Proving the ground-state spin of a dimer of σ-, π- and δ-bonded ions with six electrons as the crystal field varies

The cluster has eight orbitals and six electrons, with model parameters in eV:
- ions A and B: orbitals σ, π, π′ and δ at ε = 0; U = 3, J = 0.7
Each atom has Σ εᵢnᵢ + U Σ nᵢ↑nᵢ↓, plus Kanamori's (U − 5J/2)nᵢnⱼ − 2J Sᵢ·Sⱼ + J(c†ᵢ↑c†ᵢ↓cⱼ↓cⱼ↑ + h.c.) for each pair of its orbitals. The hopping −t Σσ (c†ᵢσ cⱼσ + h.c.) has t = 0.8 for A(σ)–B(σ); t = 0.4 for A(π)–B(π) and A(π′)–B(π′); t = 0.1 for A(δ)–B(δ).

Let H(λ) be this Hamiltonian with λ eV added to the levels of A(σ) and B(σ). E(S) is the finite model's lowest energy with six electrons and total spin S. Which spin is lowest at each point of 0 ≤ λ ≤ 1.5?

Lower bounds are rounded down (after a tiny safety margin that can shift even round values), intervals where the spin is proved are rounded inwards, and those that contain a crossing outwards. Percentages come from the printed intervals.

Values on a grid prove nothing in between, but each E is a minimum of functions linear in λ, and so is concave. It therefore lies above the chord through any two lower bounds, between their points, and below the straight line ⟨H(λ)⟩ of any one trial state, whose slope is that state's occupation of the raised orbitals. The lower bounds below come from verified Cholesky factorizations (the numbers of multiplets are 1176 for S = 0 and 28 for S = 3; 6.0 s in all), and the lines from the lowest state at each point, rounded upwards.

λ | E(0) ≥ | line above E(0) | E(3) ≥ | line above E(3) | other spins ≥
0 | 4.8029 | 4.803 + 1.996λ | 4.5683 | 4.5684 + 1.0001λ | 4.7177
0.5 | 5.1935 | 5.1896 + 0.008λ | 5.0683 | 4.5684 + 1.0001λ | 5.2179
0.65 | 5.1944 | 5.1916 + 0.0046λ | 5.2183 | 4.5684 + 1.0001λ | 5.2290
1 | 5.1955 | 5.1935 + 0.0022λ | 5.3999 | 5.4001 + 0.0001λ | 5.2298
1.5 | 5.1963 | 5.1946 + 0.0012λ | 5.3999 | 5.4001 + 0.0001λ | 5.2304

The lines above E(0) from λ = 0.65 and 1 meet at λ ≈ 0.792, at a height of 5.1952. The nearest rival chord, under the other spins, is at 5.2293 there and clears both ends too, so S = 0 on that whole interval. Between λ = 0.5 and 0.65, the chord under E(0) minus the line 4.5684 + 1.0001λ above E(3) goes from 0.12505 to −0.024065, which gives S = 3 from 0.5 up to 0.62579. Between λ = 0.65 and 0.5, the chord under E(3) minus the line 5.1916 + 0.0046λ above E(0) goes from 0.02371 to −0.1256, which gives S = 0 from 0.65 down to 0.62619. The points were chosen one at a time, each near the middle of a long stretch that was still open. Using every interval's chords and the lines from its two ends, they decide this much:

point added | proved | share of the range left open
0 and 1.5 | S = 3 on (0, 0.22); S = 0 on (1.41, 1.5) | 79%
1 | S = 3 on (0, 0.3); S = 0 on (0.94, 1.5) | 43%
0.5 | S = 3 on (0, 0.625); S = 0 on (0.692, 1.5) | 4.5%
0.65 | S = 3 on (0, 0.62579); S = 0 on (0.62619, 1.5) | 0.027%

The septet and the singlet cross somewhere in 0.62579 ≤ λ ≤ 0.62619. At λ = 0.65 their lines' slopes are 1.0001 and 0.0046, so raising λ favours the singlet.